A quadrilateral in the magnetic field B = 1.5

The vertices are (0, 0), (5, 1), (2, 5) and (0, 4). Bound the lowest eigenvalue λ₁ of the continuum (−i∇ − A)², with curl A = B and hard walls.

Bounds, including that on |A|, are rounded outwards (lower ones down, upper ones up). Percentages come from the printed bounds.

The flux is 1.5×15.5/2π = 3.70 quanta. Take A = B(−0.5y + 1, 0.5x − 1.1).

corner | A/B | squared
(0, 0) | (1, −1.1) | 2.21
(5, 1) | (0.5, 1.4) | 2.21
(2, 5) | (−1.5, −0.1) | 2.26
(0, 4) | (−1, −1.1) | 2.21

So |A| ≤ 1.51B, and by the triangle inequality no √λₙ moves faster than 1.51 per unit of B. If the bound so carried for level n exceeds Ritz value n − 1, Lehmann–Goerisch restores tight lower bounds below n. Each step thus spends at least one level. At B = 0, where Lehmann–Goerisch starts the chain from Liu's bound on a higher level, 1.3436 ≤ λ₁ ≤ 1.3437. Each row carries one bound to the next field, checks it against the Ritz value below it, and encloses λ₁ there.

at the old B | new B | carried bound | Ritz | λ₁
λ₂₇ ≥ 27.04 | 0.01 | (√27.04 − 0.0151)² ≥ 26.88 | λ₂₆ ≤ 26.10 | 1.343 to 1.344
λ₂₅ ≥ 24.87 | 0.04 | (√24.87 − 0.0453)² ≥ 24.42 | λ₂₄ ≤ 23.80 | 1.343 to 1.345
λ₂₄ ≥ 23.58 | 0.05 | (√23.58 − 0.0151)² ≥ 23.43 | λ₂₃ ≤ 22.95 | 1.344 to 1.345
λ₂₃ ≥ 22.61 | 0.08 | (√22.61 − 0.0453)² ≥ 22.18 | λ₂₂ ≤ 21.77 | 1.345 to 1.346
λ₂₁ ≥ 21.40 | 0.14 | (√21.40 − 0.0906)² ≥ 20.56 | λ₂₀ ≤ 20.30 | 1.348 to 1.349
λ₂₀ ≥ 20.12 | 0.15 | (√20.12 − 0.0151)² ≥ 19.98 | λ₁₉ ≤ 19.72 | 1.348 to 1.349
λ₁₉ ≥ 19.38 | 0.18 | (√19.38 − 0.0453)² ≥ 18.98 | λ₁₈ ≤ 18.72 | 1.351 to 1.352
λ₁₈ ≥ 18.61 | 0.26 | (√18.61 − 0.1208)² ≥ 17.58 | λ₁₇ ≤ 17.42 | 1.359 to 1.360
λ₁₇ ≥ 17.29 | 0.32 | (√17.29 − 0.0906)² ≥ 16.54 | λ₁₆ ≤ 16.36 | 1.367 to 1.368
λ₁₆ ≥ 16.26 | 0.35 | (√16.26 − 0.0453)² ≥ 15.89 | λ₁₅ ≤ 15.77 | 1.372 to 1.373
λ₁₅ ≥ 15.69 | 0.42 | (√15.69 − 0.1057)² ≥ 14.86 | λ₁₄ ≤ 14.73 | 1.384 to 1.385
λ₁₄ ≥ 14.65 | 0.45 | (√14.65 − 0.0453)² ≥ 14.30 | λ₁₃ ≤ 14.22 | 1.390 to 1.391
λ₁₃ ≥ 14.13 | 0.57 | (√14.13 − 0.1812)² ≥ 12.80 | λ₁₂ ≤ 12.76 | 1.419 to 1.420
λ₁₂ ≥ 12.65 | 0.66 | (√12.65 − 0.1359)² ≥ 11.70 | λ₁₁ ≤ 11.64 | 1.444 to 1.445
λ₁₁ ≥ 11.59 | 0.68 | (√11.59 − 0.0302)² ≥ 11.38 | λ₁₀ ≤ 11.25 | 1.450 to 1.451
λ₁₀ ≥ 11.22 | 0.79 | (√11.22 − 0.1661)² ≥ 10.13 | λ₉ ≤ 10.05 | 1.487 to 1.488
λ₉ ≥ 10.02 | 0.89 | (√10.02 − 0.151)² ≥ 9.086 | λ₈ ≤ 9.032 | 1.525 to 1.526
λ₈ ≥ 9.015 | 1.02 | (√9.015 − 0.1963)² ≥ 7.874 | λ₇ ≤ 7.769 | 1.580 to 1.581
λ₇ ≥ 7.763 | 1.06 | (√7.763 − 0.0604)² ≥ 7.430 | λ₆ ≤ 7.386 | 1.599 to 1.600
λ₆ ≥ 7.371 | 1.27 | (√7.371 − 0.3171)² ≥ 5.749 | λ₅ ≤ 5.717 | 1.706 to 1.707
λ₅ ≥ 5.713 | 1.33 | (√5.713 − 0.0906)² ≥ 5.288 | λ₄ ≤ 5.261 | 1.739 to 1.740
λ₄ ≥ 5.253 | 1.5 | (√5.253 − 0.2567)² ≥ 4.142 | λ₃ ≤ 3.783 | 1.84135 to 1.84136

After 22 steps with 541 quintic functions (4.4 s), 1.84135 ≤ λ₁ ≤ 1.84136, a width of 0.0020% of the magnetic shift, which is about 1.84136 − 1.3436 = 0.49776. Also 2.634 ≤ λ₂ ≤ 2.635 and 3.782 ≤ λ₃ ≤ 3.783. The Landau bound λ₁ ≥ B reaches 81% of λ₁, and the diamagnetic bound, which is the field-free 1.3436, reaches 73%. Uncertified, the field-free state has the position covariance C ≈ [0.474, −0.053; −0.053, 0.530], so its shift B² det C/tr C ≈ 0.557 in the best linear gauge is 1.12 times the true one.